Testing a 2-RDM bound against second-order perturbation theory: 6 electrons in 6 orbitals of disilene with its Si1–Si2 bond stretched to 2.95 Å

Disilene (H₄Si₂, SMILES [SiH2]=[SiH2], with its heavy atoms numbered from the left), with its Si1–Si2 bond stretched from 2.20 to 2.95 Å. Bond lengths in Å: Si1–H4 1.47. We keep 6 electrons in 6 localized RHF/def2-SVP orbitals, and freeze the other 26. Filled in the mean field: 1 = σ(Si1–H4), 2 = σ(Si1–Si2), 3 = sp(Si1) − sp(Si2). Empty: 4 = π*(Si1–Si2), 5 = σ*(Si1–Si2), 6 = σ*(Si1–H4).

H = Σ h_pq E_pq + ½ Σ (pq|rs)(E_pq E_rs − δ_qr E_ps), where E_pq = a_p†a_q + b_p†b_q, and a and b annihilate up and down electrons. Our bounds are for this finite model, defined by these rounded integrals, with h_pq = h_qp, (pq|rs) = (qp|rs) = (rs|pq) and all others zero. Repulsion integrals under 10 were replaced by their mean field. All energies are in millihartree.
h11 = −2035, h22 = −1871, h33 = −1614, h44 = −1448, h55 = −1463, h66 = −1414, h12 = −92, h13 = −91, h14 = 17, h15 = −9, h16 = −38, h23 = −95, h24 = 63, h25 = −73, h26 = −71, h34 = −108, h35 = −78, h36 = −61, h45 = 136, h46 = −25, h56 = −63
(11|11) = 582, (11|22) = 230, (11|33) = 220, (11|44) = 230, (11|55) = 242, (11|66) = 487, (22|22) = 379, (22|33) = 311, (22|44) = 281, (22|55) = 319, (22|66) = 255, (33|33) = 311, (33|44) = 276, (33|55) = 272, (33|66) = 239, (44|44) = 276, (44|55) = 274, (44|66) = 240, (55|55) = 310, (55|66) = 254, (66|66) = 457
(14|14) = 10, (15|15) = 13, (16|16) = 113, (23|23) = 86, (24|24) = 30, (25|25) = 51, (26|26) = 17, (34|34) = 72, (35|35) = 22, (36|36) = 16, (45|45) = 63, (46|46) = 12, (56|56) = 14
(11|12) = 20, (11|13) = 22, (11|14) = −17, (11|15) = −19, (11|16) = −90, (11|23) = 48, (11|25) = 37, (11|26) = 36, (11|34) = 54, (11|36) = 31, (11|45) = −68, (11|46) = 12, (11|56) = 15, (22|15) = 14, (22|16) = 34, (22|24) = −28, (22|35) = 47, (33|16) = 29, (33|24) = 14, (33|35) = 20, (44|16) = 27, (55|16) = 30, (55|24) = −25, (55|35) = 27, (66|12) = 12, (66|13) = 15, (66|14) = −13, (66|15) = −14, (66|16) = −67, (66|23) = 58, (66|25) = 40, (66|26) = 22, (66|34) = 57, (66|35) = 13, (66|36) = 18, (66|45) = −65
(15|34) = −10, (16|23) = 13, (16|45) = −10, (23|25) = 37, (23|34) = 63, (23|45) = −37, (24|35) = −13, (25|34) = 14, (25|45) = −36, (26|36) = 14, (34|45) = −44

To see why a bound on the energy E of the lowest singlet is loose, we weaken the correlation. Let F = Σ ε_p n_p, where ε is the diagonal of the Fock matrix, and replace H by F + λ(H − F). Does the bound get the energy right to second order in λ, and which conditions make it do so? The variational 2-RDM (two-electron reduced density matrix) lower bound, or bootstrap, is a semidefinite program. Its unknowns are the one- and two-body moments (expectation values), and it minimizes ⟨H⟩ under conditions that the true state meets. The moments that it finds, the minimizer, need not be those of any state. They can be taken real, and averaged over spin rotations. We start with the sum rules ⟨N⟩ = 6, ⟨E_pq N⟩ = 6⟨E_pq⟩ and ⟨S²⟩ = 0, and with ⟨O†O⟩ ≥ 0 for every O that removes two electrons (the P condition), adds two (Q) or moves one (G). At each step we try further conditions, shortlist them by their results, and from that list keep the cheapest that gains at least nine tenths as much as the best, as λ → 0 when we aim at weak coupling and otherwise at λ = 1.

For orbital 1, say, α1 = a1†a1, β1 = b1†b1, α1′ = 1 − α1, n1 = E11, m1 = 2 − n1, S1 is its spin, and z1 and s1 project on zero and single occupation. A configuration lists the number of electrons in each orbital. The upper bound comes from a trial state, here the lowest singlet eigenvector, at −6938.866. Its main configurations, with their weights rounded down, are 222000 85.9%, 220200 7.5%, 221010 1.2%, 212100 1.1%, 211110 1.0%, 022002 0.75%. Numbers are computed in floating point unless they are called proved. Proved bounds are rounded outwards. Unproved energies and gains can be off by 1 in their last digit, as we round them so that they add up. Working uses the printed numbers, an expectation value given without working uses the unrounded moments, and a 0 may be a small number rounded.

The ε_p = h_pp + Σ_i [2(pp|ii) − (pi|pi)], summed over filled i, are −553, −496, −327, 14, 117 and 402. The mean-field determinant has ⟨H⟩ = −6896.
Second-order perturbation theory lowers the energy by λ² times the sum over excitations of a squared matrix element divided by the rise in F. That is 72²/682 ≈ 7.60 for 33→44, 113²/1910 ≈ 6.69 for 11→66, 4(13² − (−13)·14 + 14²)/954 ≈ 2.29 for 23→45, 51²/1226 ≈ 2.12 for 22→55, 30²/1020 ≈ 0.88 for 22→44, 22²/888 ≈ 0.55 for 33→55, 4·10²/1011 ≈ 0.40 for 13→45, 2·14²/1627 ≈ 0.24 for 23→66 and 0.57 for the rest, which add up to 21.34.

At λ = 1, ½ and ¼, the lowest singlet's energy less the determinant's, divided by λ², is −42.866, −26.681 and −23.534. The gaps that P, Q and G leave, divided by λ², are 4.702, 2.002 and 1.473. Their limit as λ → 0 comes from another semidefinite program, for the first- and second-order changes in the moments, and is 1.241. It isn't zero, so P, Q and G get even the second-order energy wrong.

Step 1. We aim at weak coupling, and look at λ = ¼, with the lowest eigenvector there as the trial state. We show a few of the moments, rounded, in units of 10⁻⁵. We mostly pick ones that differ a lot from the trial state's, or that a test below depends on.
moment | meaning | trial state | minimizer
z2 | σ(Si1–Si2) empty | 19 | 28
m1m3 | holes in σ(Si1–H4) times holes in orbital 3 | 3 | 70
m3n6 | holes in orbital 3 times electrons in σ*(Si1–H4) | 5 | 72
S2·S3 | spin correlation of σ(Si1–Si2) and orbital 3 | 4 | 7
S2·S5 | spin correlation of σ(Si1–Si2) and σ*(Si1–Si2) | −8 | −7
E52² | a pair from σ(Si1–Si2) to σ*(Si1–Si2) | −2264 | −2910
E51E43 | electrons from σ(Si1–H4) to σ*(Si1–Si2) and from orbital 3 to π*(Si1–Si2) | 1096 | 2282
Against the trial state, the minimizer changes the terms of H that move no electrons by +0.096. Among the others, it saves most on moving a pair from σ(Si1–Si2) to σ*(Si1–Si2) (−0.082), then two electrons from σ(Si1–H4) and orbital 3 to π*(Si1–Si2) and σ*(Si1–Si2) (−0.059).
With K = n4 + n5 + n6 electrons excited, ⟨K(K − 1)⟩/⟨K⟩ would be 1 for double excitations alone. It is 1.00 in the trial state and 1.66 in the minimizer, whose excitations come in larger bunches.

To leading order, a double excitation's probability is the square of its amplitude, the moment that moves two electrons from given filled to given empty spin orbitals. So the sum of those squares, divided by half the number of excited electrons, should be at most 1 to that order. It is 0.996 in the trial state and 1.072 in the minimizer, which gets more amplitude than it pays for in excited electrons.

To find the numbered tests, we scan thousands of simple inequalities at the minimizer, and pick a few that it breaks, favouring short ones with a large estimated gain.

(1) W = 2 S2·S5 + S2·S4 vanishes unless σ(Si1–Si2) has an unpaired electron. If only orbital 5 has one too, W ≥ −3/2, and if only 4 has, W ≥ −¾. If both have, W is ¾ in the quartet and −¾ ± ½√3 in the doublets. So, rounding down, W ≥ −(13/8) s2.
⟨(13/8) s2 + 2 S2·S5 + S2·S4⟩ = (13/8)(8) + 2(−7) + (−6) = −7, which is impossible. The trial state gives 5.9. Mixing in 7/12.9 ≈ 54% of the trial state would repair it, so alone it can close at most that much of the gap.

(2) The spin of orbital 3 can couple to σ(Si1–Si2) only while that holds one electron, and S2·S3 is −¾ in a singlet and ¼ in a triplet. So S2·S3 ≤ ¼ s2.
⟨¼ s2 − S2·S3⟩ = ¼(8) − 7 = −5, which is impossible. The trial state gives 1.3. So alone it can close at most 5/6.3 ≈ 79% of the gap.

Erdahl's T1 condition is ⟨O†O + OO†⟩ ≥ 0 for any sum O of products of three annihilators. The three-body terms cancel. T2 is like T1, but for products of a creator followed by two annihilators. T2′ extends T2 by letting each of its two squares add its own single annihilators, on any of the same orbitals, to O. Braces limit O to some orbitals. Three sets in braces give the orbitals for each of O's three factors. Doublet or quartet limits O to that spin.
A condition's cost is its number of Lagrange multipliers: one for an equation or inequality, and r(r + 1)/2 for each spin block with r rows, which makes 2034 for P, Q and G.
Several candidates are chosen in advance, with each factor on all the filled or all the empty orbitals. They include two blocks of T2′ that we already expect, together, to get the second order right. To search for good orbitals for another condition, we estimate the gains of many choices at the λ that we look at, solve with up to three of the most promising, and list the best at that λ. Other candidates may just take the orbitals of a numbered test. In all we solve with 21 conditions, and list 13.
condition | cost | gap/λ² at 1 | at ½ | at ¼ | as λ → 0
(1) alone | 1 | 4.702 | 1.940 | 1.376 | 1.145
(2) alone | 1 | 4.702 | 1.866 | 1.386 | 1.158
quartet T1 | 210 | 4.089 | 1.523 | 1.159 | 1.021
T1 on {1,2,3}{4,5,6}{4,5,6} | 423 | 4.233 | 1.348 | 0.911 | 0.702
T1 on {1,2,3}{1,2,3}{4,5,6} | 423 | 3.999 | 1.100 | 0.686 | 0.474
T2 on {4,5,6}†{1,2,3}{1,2,3} | 423 | 4.702 | 2.002 | 1.473 | 1.241
T2 on {1,2,3} | 423 | 4.643 | 1.725 | 1.205 | 0.969
T2 on {2,5}†{1,2,5}{2,3,4} | 731 | 4.540 | 1.436 | 0.909 | 0.702
T2′ on {1,2,3}†{4,5,6}{4,5,6} | 825 | 4.615 | 1.200 | 0.519 | 0.158
T2′ on {4,5,6}†{1,2,3}{1,2,3} | 825 | 4.634 | 1.352 | 0.700 | 0.373
T1 on {1,2,3,4,5} | 875 | 2.346 | 0.597 | 0.421 | 0.374
T2′ on {1,3,4,5}†{1,5}{3,4} | 956 | 4.479 | 1.396 | 0.899 | 0.627
T2′ on {1,2,3}†{4,5,6}{4,5,6} plus T2′ on {4,5,6}†{1,2,3}{1,2,3} | 1650 | 4.568 | 1.178 | 0.468 | 0.000
The cheapest that gets the second order right, to these digits, is T2′ on {1,2,3}†{4,5,6}{4,5,6} plus T2′ on {4,5,6}†{1,2,3}{1,2,3}. We keep T2′ on {1,2,3}†{4,5,6}{4,5,6} plus T2′ on {4,5,6}†{1,2,3}{1,2,3}.

Step 2. We aim at full strength, and look at λ = 1. The unit is now 10⁻⁴.
moment | meaning | trial state | minimizer
m1n5 | holes in σ(Si1–H4) times electrons in σ*(Si1–Si2) | 55 | 303
m3n4 | holes in orbital 3 times electrons in π*(Si1–Si2) | 3354 | 3438
n5n6 | electrons in σ*(Si1–Si2) times electrons in σ*(Si1–H4) | 12 | 236
E52² | a pair from σ(Si1–Si2) to σ*(Si1–Si2) | −1755 | −2248
E43E54 | electrons from orbital 3 to π*(Si1–Si2) and from π*(Si1–Si2) to σ*(Si1–Si2) | 122 | 207
Against the trial state, the minimizer changes the terms of H that move no electrons by +7.53. Among the others, it saves most on moving a pair from σ(Si1–Si2) to σ*(Si1–Si2) (−2.52), then an electron from orbital 3 to σ*(Si1–Si2) (−1.24), then a pair from σ(Si1–H4) to σ*(Si1–H4) (−1.12).
⟨K(K − 1)⟩/⟨K⟩ is 1.35, against 0.97 in the trial state.

(3) This tests the amplitude for moving an electron from σ(Si1–Si2) to π*(Si1–Si2) with the T1 operators u = a3b3a4, v = a3b4a5 and w = a2a3b3, writing (u,v) for ⟨u†v + vu†⟩.
(u,u) = ⟨α3β3α4 + α3′β3′α4′⟩ = ⟨½ n4 + z3 − ½ m3n4⟩ = ½(2001) + 783 − ½(3438) = 64.5
(v,v) = ⟨α3β4α5 + α3′β4′α5′⟩ = ⟨½ m3 − ¼ m3n4 − ¼ m3n5 + ¼ n4n5 − ⅓ S3·S4 + ⅓ S3·S5 − ⅓ S4·S5⟩ = ½(1924) − ¼(3438) − ¼(492) + ¼(364) − ⅓(−86) + ⅓(−165) − ⅓(45) ≈ 29.2
(w,w) = ⟨α2α3β3 + α2′α3′β3′⟩ = ⟨1 − ½ m2 − m3 + z3 + ½ m2m3⟩ = 10000 − ½(519) − 1924 + 783 + ½(336) = 8767.5
(u,v) = ⟨a5†b4†b3a4⟩ = ⟨⅙ E53n4 + ⅓ E43E54⟩ = ⅙(−83) + ⅓(207) ≈ 55
(u,w) = ⟨a4†a2 − a4†a2α3′ − a4†a2β3′⟩ = ⟨½ E42 − ½ E42m3⟩ = ½(−1549) − ½(−101) = −724
(v,w) = ⟨a5†b4†b3a2⟩ = ⟨⅙ E42E53 + ⅓ E52E43⟩ = ⅙(1806) + ⅓(−1599) = −232
For O = 16u − 13v + w, (O,O) = 256(64.5) + 169(29.2) + 8767.5 − 416(55) + 32(−724) − 26(−232) ≈ −9802, which is impossible. The trial state gives 3649.

We can ask that a few orbitals have a positive reduced density matrix, with only the electron numbers and spins that the other orbitals can complete. Its higher moments are new unknowns, shared with any other condition on those orbitals.
We solve with 8 conditions, and list 6.
condition | cost | gap/λ² at 1 | at ½ | at ¼ | as λ → 0
T1 on {3}{2,4}{3,5} | 24 | 4.147 | 1.062 | 0.419 | 0.000
density matrices of {1,2,6}, {1,3,5}, {2,3,4} and {3,4,5} | 420 | 3.615 | 0.833 | 0.329 | 0.000
quartet T2 on {2,3,4,5}†{1,3,4,5}{2,3,4,5} | 820 | 2.577 | 0.606 | 0.257 | 0.000
quartet T2 on {1,2,3,4,5} | 1275 | 2.086 | 0.331 | 0.130 | 0.000
T2 on {4,5,6}†{1,2,3}{4,5,6} | 1863 | 4.272 | 1.016 | 0.367 | 0.000
T2 on {1,2,3}†{1,2,3}{4,5,6} | 1863 | 4.078 | 0.960 | 0.330 | 0.000
We keep quartet T2 on {1,2,3,4,5}.

Step 3. We aim at full strength, and look at λ = 1.
moment | meaning | trial state | minimizer
m1n5 | holes in σ(Si1–H4) times electrons in σ*(Si1–Si2) | 55 | 179
m3n4 | holes in orbital 3 times electrons in π*(Si1–Si2) | 3354 | 3428
n5n6 | electrons in σ*(Si1–Si2) times electrons in σ*(Si1–H4) | 12 | 139
E32 | an electron from σ(Si1–Si2) to orbital 3 | −59 | −81
E61² | a pair from σ(Si1–H4) to σ*(Si1–H4) | −1847 | −1908
Against the trial state, the minimizer changes the terms of H that move no electrons by +5.07. Among the others, it saves most on moving a pair from σ(Si1–H4) to σ*(Si1–H4) (−0.68), then an electron from σ(Si1–H4) to orbital 3 (−0.66), then two electrons from σ(Si1–Si2) and orbital 3 to π*(Si1–Si2) and σ*(Si1–Si2) (−0.56).

(4) This tests the amplitude for moving an electron from σ(Si1–Si2) to orbital 3 with the T1 operators u = a2a4a5, v = a3a4a5 and w = a1a2a5.
(u,u) = ⟨α2α4α5 + α2′α4′α5′⟩ = ⟨½ m2 − ¼ m2n4 − ¼ m2n5 + ¼ n4n5 + ⅓ S2·S4 + ⅓ S2·S5 + ⅓ S4·S5⟩ = 7
(v,v) = ⟨α3α4α5 + α3′α4′α5′⟩ = ⟨½ m3 − ¼ m3n4 − ¼ m3n5 + ¼ n4n5 + ⅓ S3·S4 + ⅓ S3·S5 + ⅓ S4·S5⟩ = 2
(w,w) = ⟨α1α2α5 + α1′α2′α5′⟩ = ⟨½ n5 + ¼ m1m2 − ¼ m1n5 − ¼ m2n5 + ⅓ S1·S2 + ⅓ S1·S5 + ⅓ S2·S5⟩ = 83
(u,v) = ⟨−a3†a2 + a3†a2α4 + a3†a2α5⟩ = ⟨−½ E32 + ⅙ E32n4 + ⅙ E32n5 − ⅙ E42E34 − ⅙ E52E35⟩ = 9
(u,w) = ⟨a4†a1α2′ − a4†a1α5⟩ = ⟨⅙ E41m2 − ⅙ E41n5 + ⅙ E42E21 + ⅙ E51E45⟩ = −22
(v,w) = ⟨a3†a4†a2a1⟩ = ⟨⅙ E31E42 − ⅙ E41E32⟩ = −7
For O = 5u − 5v + w, (O,O) = 25(7) + 25(2) + 83 − 50(9) + 10(−22) − 10(−7) = −292, which is impossible. The trial state gives 44.

We solve with 10 conditions, and list 7.
condition | cost | gap/λ² at 1 | at ½ | at ¼ | as λ → 0
T1 on {5}{1,4}{2,3} | 46 | 2.035 | 0.321 | 0.125 | 0.000
quartet T1 | 210 | 1.930 | 0.262 | 0.101 | 0.000
T1 on {1,2,3}{4,5,6}{4,5,6} | 423 | 2.007 | 0.279 | 0.109 | 0.000
T2′ on {1,2,6} | 606 | 2.036 | 0.302 | 0.111 | 0.000
T2 on {4,5,6}†{1,2,3}{4,5,6} | 1863 | 2.030 | 0.295 | 0.117 | 0.000
T2 on {1,2,3}†{1,2,3}{4,5,6} | 1863 | 2.072 | 0.313 | 0.115 | 0.000
T2 on {1,2,3,4,5,6}†{6}{1,2,3,4,5,6} | 2676 | 1.674 | 0.214 | 0.071 | 0.000
We keep T2 on {1,2,3,4,5,6}†{6}{1,2,3,4,5,6}.

Step 4. We aim at full strength, and look at λ = 1. The unit is now 10⁻⁵.
moment | meaning | trial state | minimizer
m1n5 | holes in σ(Si1–H4) times electrons in σ*(Si1–Si2) | 552 | 1573
m3n4 | holes in orbital 3 times electrons in π*(Si1–Si2) | 33540 | 34436
n5n6 | electrons in σ*(Si1–Si2) times electrons in σ*(Si1–H4) | 120 | 1118
E31 | an electron from σ(Si1–H4) to orbital 3 | 3651 | 4079
E32 | an electron from σ(Si1–Si2) to orbital 3 | −593 | −751
Against the trial state, the minimizer changes the terms of H that move no electrons by +4.87. Among the others, it saves most on moving an electron from σ(Si1–H4) to orbital 3 (−0.64), then two electrons from σ(Si1–Si2) and orbital 3 to π*(Si1–Si2) and σ*(Si1–Si2) (−0.56), then a pair from σ(Si1–H4) to σ*(Si1–H4) (−0.46).

(5) This tests the amplitude for moving an electron from σ(Si1–Si2) to orbital 3 with the T1 operators u = a3a4a5, v = a2a4a5 and w = a3a4a6.
(u,u) = ⟨α3α4α5 + α3′α4′α5′⟩ = ⟨½ m3 − ¼ m3n4 − ¼ m3n5 + ¼ n4n5 + ⅓ S3·S4 + ⅓ S3·S5 + ⅓ S4·S5⟩ = 58
(v,v) = ⟨α2α4α5 + α2′α4′α5′⟩ = ⟨½ m2 − ¼ m2n4 − ¼ m2n5 + ¼ n4n5 + ⅓ S2·S4 + ⅓ S2·S5 + ⅓ S4·S5⟩ = 97
(w,w) = ⟨α3α4α6 + α3′α4′α6′⟩ = ⟨½ m3 − ¼ m3n4 − ¼ m3n6 + ¼ n4n6 + ⅓ S3·S4 + ⅓ S3·S6 + ⅓ S4·S6⟩ = 820
(u,v) = ⟨−a3†a2 + a3†a2α4 + a3†a2α5⟩ = ⟨−½ E32 + ⅙ E32n4 + ⅙ E32n5 − ⅙ E42E34 − ⅙ E52E35⟩ = 82
(u,w) = ⟨−a6†a5α3′ + a6†a5α4⟩ = ⟨−⅙ E65m3 + ⅙ E65n4 − ⅙ E63E35 − ⅙ E45E64⟩ = −165
(v,w) = ⟨a3†a6†a5a2⟩ = ⟨⅙ E32E65 − ⅙ E62E35⟩ = 92
For O = 5u − 4v + w, (O,O) = 25(58) + 16(97) + 820 − 40(82) + 10(−165) − 8(92) = −1844, which is impossible. The trial state gives 616. So alone it can close at most 1844/2460 ≈ 75% of the gap.

We solve with 9 conditions, and list 6.
condition | cost | gap/λ² at 1 | at ½ | at ¼ | as λ → 0
(5) alone | 1 | 1.639 | 0.212 | 0.071 | 0.000
T1 on {1,2,3}{1,2,3}{4,5,6} | 423 | 1.506 | 0.178 | 0.056 | 0.000
density matrices of {1,2,3,6} and {2,3,4,5} | 1720 | 0.776 | 0.072 | 0.014 | 0.000
T2 on {1,2,3}†{1,2,3}{4,5,6} | 1863 | 1.671 | 0.214 | 0.071 | 0.000
T2′ on {1,2,3,6} | 2928 | 1.240 | 0.134 | 0.036 | 0.000
T2 on {1,2,3,6}†{1,2,6}{1,3,5,6} | 3906 | 1.518 | 0.182 | 0.058 | 0.000
We keep the density matrices of {1,2,3,6} and {2,3,4,5}.

At λ = 1 the gap is now 0.776, and the error in the second-order energy has gone from 1.241 to 0.000. Leaving out each addition in turn would lose 0.005, 0.124, 0.023 and 0.898 at λ = 1. For comparison, P, Q and G would leave 0.917 with all of T1 at a cost of 2695, or 0.113 with all of T2′ at a cost of 30201.

For the conditions that we kept, the Lagrange multipliers write H as a constant plus terms with nonnegative expectation values (a sum-of-squares certificate, too long to print). Rounding them and the trial state, checking in exact arithmetic and rounding the result outwards proves −6939.642 ≤ E ≤ −6938.866.
Evaluating the certificate in the trial state shows where the remaining gap is, rounded so as to add up: 0.050 in P, 0.055 in Q, 0.296 in G, 0.028 in T2′ on {1,2,3}†{4,5,6}{4,5,6} plus T2′ on {4,5,6}†{1,2,3}{1,2,3}, 0.125 in quartet T2 on {1,2,3,4,5}, 0.070 in T2 on {1,2,3,4,5,6}†{6}{1,2,3,4,5,6} and 0.152 in the density matrices of {1,2,3,6} and {2,3,4,5}.